The first gap of a non-separable two-dimensional optical lattice, without searching the zone

An atom in the infinite continuum has H = −(∂x² + 2∂y²) + V, of period 2π in each coordinate, with

V = −2 C₁ − 2 C₂ + C₃
C₁ = cos x
C₂ = cos y
C₃ = cos x cos y

All quantities are dimensionless, and Eₙ(k) is the nth Bloch level. Bound Δ = min E₂(k) − max E₁(k).

Bounds are rounded outwards (lower ones down, upper ones up). Percentages and bounds on Δ come from the printed numbers.

First compare with separable potentials. For factors in [−1, 1], a product falls short of 1 by at most the sum of their shortfalls, and is at most the mean of their squares. Both bounds are exact at the origin:

−1 + cos x + cos y ≤ C₃ ≤ 1/2 + (1/4) cos 2x + (1/4) cos 2y
V ≥ V₋ = −1 − cos x − cos y
V ≤ V₊ = 0.5 − 2 cos x + 0.25 cos 2x − 2 cos y + 0.25 cos 2y

Their bands are sums of one-dimensional bands, whose edges are periodic or antiperiodic levels. Leaving out the constants:

axis | V₋: band 1 starts above | V₋: band 2 starts above | V₊: band 1 ends below
x | −0.379 | 0.594 | −0.989
y | −0.228 | 0.929 | −0.648

So E₁ ≤ 0.5 − 0.989 − 0.648 = −1.137 and, exciting along x, E₂ ≥ −1 + 0.594 − 0.228 = −0.634. That proves Δ ≥ 0.503.

Next put walls at x, y = ±π. Every Bloch state is allowed by free (Neumann) walls, and every state within hard (Dirichlet) walls obeys any Bloch condition. So at all k, E₂ is at least the second free level N₂, and E₁ at most the first hard level D₁. The box's states separate by parity. Term by term V ≥ −(2×1 + 2×1 + 1×1) = −5, and subdividing the cell proves V ≥ v = −3.01.

The factor cosⁿ(x/2) vanishes on the walls, and has ⟨−∂x²⟩ = n²/(8n − 4) and ⟨cos hx⟩ = n!²/[(n − h)!(n + h)!]. The product with n = 2 and 2 has kinetic energy 1/3 + 2/3, and ⟨C₁⟩ = 2/3, ⟨C₂⟩ = 2/3 and ⟨C₃⟩ = 4/9. So D₁ ≤ −1.222, which with the bound from V₋ gives Δ ≥ 0.588.

N₂ is the least of the second all-even free level and the other parities' lowest ones. To see how one is bounded, take the lowest that is odd only in x.

function | kinetic energy t | mean square
f₁ = sin(x/2) | 0.25 | 1/2
f₂ = sin(3x/2) | 2.25 | 1/2
f₃ = sin(x/2) cos y | 2.25 | 1/4
f₄ = sin(3x/2) cos y | 4.25 | 1/4
f₅ = sin(x/2) cos 2y | 8.25 | 1/4
f₆ = sin(3x/2) cos 2y | 10.25 | 1/4

C₁f₁ = −(1/2) f₁ + (1/2) f₂
C₂f₁ = f₃
C₃f₁ = −(1/2) f₃ + (1/2) f₄
Vf₁ = f₁ − f₂ − 2.5 f₃ + 0.5 f₄
C₁f₃ = −(1/2) f₃ + (1/2) f₄
C₂f₃ = (1/2) f₁ + (1/2) f₅
C₃f₃ = −(1/4) f₁ + (1/4) f₂ − (1/4) f₅ + (1/4) f₆
Vf₃ = −1.25 f₁ + 0.25 f₂ + f₃ − f₄ − 1.25 f₅ + 0.25 f₆

Orthogonal to f₁ and f₃, H ≥ t + v ≥ 2.25 − 3.01 = −0.76. So E = −1.22 is a lower bound if the Schur complement of H − E on f₁ and f₃ is nonnegative. Each other function lowers that by at most the product of its couplings over t + v − E, which leaves 1/2 × [[a, b], [b, c]], with
a = 2.47 − 1/0.46 − 0.125/2.46 ≥ 0.245
c = 2.235 − 0.0625/0.46 − 0.5/2.46 − 0.78125/6.46 − 0.03125/8.46 ≥ 1.771
|b| = |−1.25 + 0.25/0.46 + 0.25/2.46| ≤ 0.605
As a > 0 and ac ≥ b², this level is at least −1.22. That is no better than the −0.634 from V₋.

In large bases of sines and cosines, Ritz's method and a Schur complement, with V ≥ −3.01 on the omitted functions, give:

walls | first function | its energy | lowest level | second level
free | 1 | 0 | [−1.432, −1.431] | [0.649, 0.650]
free | sin(y/2) | 1.5 | [−0.064, −0.063] | –
free | sin(x/2) | 1.25 | [−0.13998, −0.13997] | –
free | sin(x/2) sin(y/2) | 3 | [1.717, 1.718] | –
hard | cos(x/2) cos(y/2) | −1 | [−1.28706, −1.28705] | –

So N₂ ≥ −0.13998, from the sin(x/2) level, D₁ ≤ −1.28705, and Δ ≥ 1.14707. Conversely, E₂ ≤ −0.13997 at k = (1/2, 0) and E₁ ≥ −1.28706 at (1/2, 1/2), so Δ ≤ 1.14709. Reflected in the walls, a box's states are Bloch states, and here the walls lose nothing within the precision. Smaller bases, with at least one function for each level, fall short of that upper bound on Δ as follows.

kinetic energy up to | free functions | N₂ ≥ | D₁ ≤ | Δ ≥ | relative shortfall | time
1 | 5 | −2.38 | −0.99 | −1.39 | 221% | 55 ms
2.5 | 9 | −0.77 | −0.99 | 0.22 | 81% | 60 ms
5 | 16 | −0.174 | −1.280 | 1.106 | 3.6% | 17 ms
10 | 28 | −0.1406 | −1.2862 | 1.1456 | 0.13% | 18 ms
20 | 51 | −0.13999 | −1.28705 | 1.14706 | 0.0026% | 24 ms

Moving one pair of walls to 0 and 2π gives N₂ ≥ −1.418 and D₁ ≤ −0.074 for x; N₂ ≥ −1.304 and D₁ ≤ −0.06 for y. Each of these fails to separate the bands.